The lowest band of a two-dimensional electron in a reversing magnetic field

H = −∂²/∂x² + (−i∂/∂y − A(x))² acts in the continuum plane. The field B = A′ is −1 for x < 0, 0.5 for 0 < x < 0.5 and 1 for x > 0.5, and A(0) = 0. Enclose E, the bottom of the spectrum.

Bounds are rounded outwards (lower ones down, upper ones up), and the least values of G and the parabolas' minima are rounded down. Gaps come from the printed numbers.

Here A = −x, ½x and x − 0.25 in turn. For ψ = e^(iky)f(x), the potential for f is (A − k)², with lowest level E(k). The commutator of the two velocities gives H ≥ B ≥ −1. Dropping the field altogether gives 0.

From above, take f = 25 − 4x² on −2.5 < x < 2.5, and 0 elsewhere.
x | ∫f² | ∫f′² | ∫Af² | ∫A²f²
−2.5 to 0 | 2500/3 | 1000/3 | 15625/24 | 15625/21
0 to 0.5 | 4564/15 | 8/3 | 1801/48 | 521/84
0.5 to 2.5 | 7936/15 | 992/3 | 6656/15 | 48752/105
The best k is ⟨A⟩ ≈ 0.6794, with energy 0.4000 + 0.7287 − 0.4616, so E ≤ 0.668.

At k = 0.7, for any continuous F, expanding ∫(f′ + Ff)² ≥ 0 bounds E(k) by the least of G = F′ − F² + (A − 0.7)².
x | F | G | least
below −1.5 | 0.35 + 0.9x | 1.2675 + 0.77x + 0.19x² | 0.487
−1.5 to −1.25 | 0.26 + 0.84x | 1.2624 + 0.9632x + 0.2944x² | 0.480
−1.25 to −1 | 0.26 + 0.84x | 1.2624 + 0.9632x + 0.2944x² | 0.518
−1 to −0.75 | 0.18 + 0.76x | 1.2176 + 1.1264x + 0.4224x² | 0.513
−0.75 to −0.5 | 0.09 + 0.64x | 1.1219 + 1.2848x + 0.5904x² | 0.490
−0.5 to −0.25 | 0.03 + 0.52x | 1.0091 + 1.3688x + 0.7296x² | 0.507
−0.25 to 0 | −0.02 + 0.32x | 0.8096 + 1.4128x + 0.8976x² | 0.512
0 to 0.25 | −0.02 + 0.16x | 0.6496 − 0.6936x + 0.2244x² | 0.490
0.25 to 0.5 | −0.06 + 0.32x | 0.8064 − 0.6616x + 0.1476x² | 0.512
0.5 to 0.75 | −0.16 + 0.52x | 1.3969 − 1.7336x + 0.7296x² | 0.507
0.75 to 1 | −0.25 + 0.64x | 1.48 − 1.58x + 0.5904x² | 0.490
1 to 1.25 | −0.33 + 0.72x | 1.5136 − 1.4248x + 0.4816x² | 0.485
1.25 to 1.5 | −0.38 + 0.76x | 1.5181 − 1.3224x + 0.4224x² | 0.484
1.5 to 1.75 | −0.38 + 0.76x | 1.5181 − 1.3224x + 0.4224x² | 0.483
1.75 to 2 | −0.38 + 0.76x | 1.5181 − 1.3224x + 0.4224x² | 0.497
above 2 | −0.66 + 0.9x | 1.3669 − 0.712x + 0.19x² | 0.702
So E(0.7) ≥ 0.480, against an uncertified estimate of 0.569.

Outside −2.5 ≤ k ≤ 2.75, |A − k| ≥ 2.5 for 0 ≤ x ≤ 0.5. Any zero of A − k then has 2.5 magnetic lengths of uniform field on each side. Cut out with Neumann ends, that oscillator starts above 0.98|B|, and the potential is higher everywhere else, so E(k) ≥ 0.98. In between, E(k) − k² is a minimum of functions linear in k, so it's concave and lies above its chords. Fine step potentials bound E(k) at each node:
k | E(k) ≥ | parabola below E back to the last node (rounded) | its minimum
−2.5 | 8.958 | – | –
0.3 | 0.654 | k² − 0.7657k + 0.7937 | 0.654 at 0.3
0.6 | 0.570 | k² − 1.1800k + 0.9180 | 0.569 at 0.59
0.7 | 0.569 | k² − 1.3100k + 0.9960 | 0.566 at 0.66
1 | 0.629 | k² − 1.5000k + 1.1290 | 0.566 at 0.75
1.8 | 0.930 | k² − 2.4238k + 2.0528 | 0.584 at 1.21
2.75 | 0.998 | k² − 4.4784k + 5.7512 | 0.737 at 2.24
The weakest stretch, 0.7 to 1, gives E ≥ 0.566.

Finite elements at k = 0.66 give E ≤ 0.568251. Adding nodes where the bound is weakest, with each E(k) bounded to five places:
nodes | weakest k | lower | gap/max abs(B) | seconds
2 | 0.88 | −2.5 | 3.1 | 0.8
4 | 0.44 | 0.31 | 0.26 | 1
7 | 0.75 | 0.5667 | 0.0016 | 2
11 | 0.66 | 0.568196 | 5.5e-5 | 3
With 11 nodes, the parabolas stay above the unrounded upper bound outside [0.6, 0.67], so any minimizing k lies there.

At k = 0.66, ⟨x⟩ ≈ 0.13, ⟨(A − k)²⟩ ≈ 0.274 and E″ ≈ 1.2, and the regions hold 0.4500, 0.1916 and 0.3584 of the state (uncertified). The band dips at least 0.431 below the bulk Landau level 1.